Moment hierarchy for the transverse-field Ising ferromagnet on the hyperhoneycomb lattice, J = (−1, −1), h = 2

Spins 1/2 with Pauli matrices X, Y, Z sit on the infinite hyperhoneycomb lattice (the three-coordinated net (10,3)-b). Its 3D cell has four sites (A1 to A4), and A2(0,1,0) is A2 shifted by (0,1,0) cells. Each cell's six bonds form two symmetry classes:
class 1, J₁ = −1: A1–A4, A2–A3 (making dimers)
class 2, J₂ = −1: A1–A2, A1–A2(0,1,0), A3–A4(0,0,−1), A3–A4(1,0,−1) (making chains)
H = Σ J ZᵢZⱼ − h Σ Xᵢ counts each bond once, with h = 2. Bound the ground-state energy per site, e.

Bounds and proved ranges are rounded outwards (lower ends down, upper ends up). Gaps and percentages come from the printed numbers.

Let z₁, z₂ be the means of ⟨ZZ⟩ over each class and x that of ⟨X⟩ over the sites. Then e = −0.5 z₁ − z₂ − 2x. Squares give a first bound. Products are symmetrized, so that anticommuting strings cancel, and a string outside H is bounded by ±1.
Call A1 site 0 and A4, A2, A2(0,1,0) sites 1 to 3, with T₁ = Z₀Z₁, T₂ = Z₀Z₂+Z₀Z₃ and T₃ = X₀. For V = −1.25 + 0.25 T₁ + 0.25 T₂ + T₃,
  0 ≤ V² = 1.5625 − 0.625 T₁ − 0.625 T₂ − 2.5 T₃ + 0.0625 T₁² + 0.125 T₁T₂ + 0.5 T₁T₃ + 0.0625 T₂² + 0.5 T₂T₃ + T₃².
On average T₁ = z₁, T₂ = 2z₂, T₃ = x, T₁² = 1, T₁T₂ ≤ 2, T₁T₃ = 0, T₂² ≤ 4, T₂T₃ = 0 and T₃² = 1, so −0.625 z₁ − 1.25 z₂ − 2.5 x ≥ −3.125.
Multiplying by 0.8 gives e ≥ −2.5000.

Any state bounds e from above. These repeat a unit along the given cell vectors, perhaps with commuting or disjoint gates on top, so that interval arithmetic can evaluate them on the infinite lattice.
optimized unit | repeated by | e ≤
four unentangled spins | (1,0,0) (0,1,0) (0,0,1) | −2.1666
four spins with 6 commuting gates exp(−iθSᶻSᶻ), one a bond, in local axes | (1,0,0) (0,1,0) (0,0,1) | −2.2052
one 16-site cluster | (2,1,−2) (1,1,0) (1,−1,0) | −2.1919
one 16-site cluster joined by four 4-site gates | (2,1,−2) (1,1,0) (1,−1,0) | −2.2105

The matrix ⟨P†Q⟩ over any list of operators is positive semidefinite in every state. A ground state averaged over symmetries keeps its energy, so entries can be equated under translations and 16 point operations, and many vanish or coincide by spin symmetries and time reversal. Optimizing over the remaining entries, or moments, is a semidefinite program, whose dual certificate is verified in interval arithmetic. The list is centred on A1, with 1 included, and reach is the sum of an operator's sites' distances from the centre, in bonds. For example, with A1, A4, A2, A2(0,1,0) as sites 0 to 3, the matrix's real part includes
P \ Q | Z₀ | Z₁ | Z₂ | Z₃ | iY₀
Z₀ | 1 | z₁ | z₂ | z₂ | x
Z₁ | z₁ | 1 | ⟨Z₁Z₂⟩ | ⟨Z₁Z₂⟩ | 0
Z₂ | z₂ | ⟨Z₁Z₂⟩ | 1 | ⟨Z₂Z₃⟩ | 0
Z₃ | z₂ | ⟨Z₁Z₂⟩ | ⟨Z₂Z₃⟩ | 1 | 0
iY₀ | x | 0 | 0 | 0 | 1

rung | operators added (how many) | moments | e ≥ | relative gap to −2.2105 | uncertified z₁, z₂, x | seconds
1 | X, Y, Z to reach 1 (12); H's own bond strings to reach 1 (3) | 16 | −2.3325 | 5.5% | 0.53, 0.53, 0.77 | <0.1
2 | X, Y, Z to reach 3 (66); H's own bond strings to reach 3 (9) | 139 | −2.2549 | 2.0% | 0.50, 0.50, 0.75 | <0.1
3 | other Pauli strings on bonds to reach 3 (72) | 460 | −2.2302 | 0.89% | 0.45, 0.45, 0.78 | 0.3
4 | products of spins two steps apart to reach 2 (81) | 941 | −2.2277 | 0.78% | 0.45, 0.45, 0.78 | 0.7
5 | three-spin products to reach 2 (81) | 1197 | −2.2266 | 0.73% | 0.44, 0.44, 0.78 | 2
6 | X, Y, Z to reach 6 (420); H's own bond strings to reach 5 (21); three-spin products to reach 3 (243) | 6984 | −2.2170 | 0.29% | 0.44, 0.44, 0.77 | 110
Three-spin products live on connected triples.

Starting from rung 5's −2.2266, each group of operators is either dropped or extended by one shell, and the extensions' gains were used to choose rung 6:
operators | e ≥ if dropped | next reach (how many) | moments | e ≥ if extended
X, Y, Z | −2.2397 | 4 (138) | 2109 | −2.2212
H's own bond strings | −2.2266 | 5 (21) | 1410 | −2.2266
other Pauli strings on bonds | −2.2290 | 5 (168) | 2500 | −2.2251
products of spins two steps apart | −2.2276 | 4 (216) | 2924 | −2.2251
three-spin products | −2.2277 | 3 (243) | 1744 | −2.2255
Dropping X, Y, Z costs most, 0.0131 or 81% of that rung's gap. Of the extensions that were run, that of X, Y, Z gains most, 0.0054 or 34% of that rung's gap. Adding other Pauli strings on bonds gained 0.0247 at first, but only 0.0024 of that is lost by dropping them now.

Rung 6 raises the −2.5000 worked out above to −2.2170, with a separate certificate that isn't printed. So −2.2170 ≤ e ≤ −2.2105, which is 0.0439 to 0.0504 below the unentangled state's −2.1666. Quantum Monte Carlo on 1024 sites at temperature 1/10 gives an uncertified −2.2118 ± 0.0004. Minimizing and maximizing a mean under rung 5 and e ≤ −2.2105 bounds it too.
symmetry-averaged mean | rung 6, uncertified | best trial state | proved range
z₁ | 0.445 | 0.459 | 0.258 to 0.604
z₂ | 0.445 | 0.458 | 0.276 to 0.597
x | 0.775 | 0.762 | 0.659 to 0.893
ZZ on A1–A3 (2 steps) | 0.356 | not run | 0.142 to 0.553
ZZ on A1–A1(0,1,0) (2 steps) | 0.356 | not run | 0.132 to 0.556
ZZ on A1–A4(1,0,0) (3 steps) | 0.330 | not run | 0.095 to 0.550
ZZ on A1–A4(0,0,−1) (3 steps) | 0.330 | not run | not run
ZZ on A1–A1(1,0,0) (4 steps) | 0.322 | not run | not run

At other values of h, rung 5 and a state with commuting gates, its repeating unit and angles chosen afresh for each row, give these bounds, beside the rung's uncertified means:
h | e ≥ | e ≤ | relative gap | z₁ | z₂ | x | ZZ on A1–A3
0.5 | −1.5419 | −1.5418 | 0.0065% | 0.97 | 0.97 | 0.17 | 0.97
1 | −1.6701 | −1.6689 | 0.072% | 0.88 | 0.88 | 0.35 | 0.88
1.5 | −1.8936 | −1.8868 | 0.36% | 0.71 | 0.71 | 0.55 | 0.69
2.5 | −2.6594 | −2.6407 | 0.71% | 0.24 | 0.24 | 0.92 | 0.11
3 | −3.1289 | −3.1194 | 0.30% | 0.18 | 0.18 | 0.95 | 0.06
4 | −4.0951 | −4.0913 | 0.093% | 0.13 | 0.13 | 0.98 | 0.03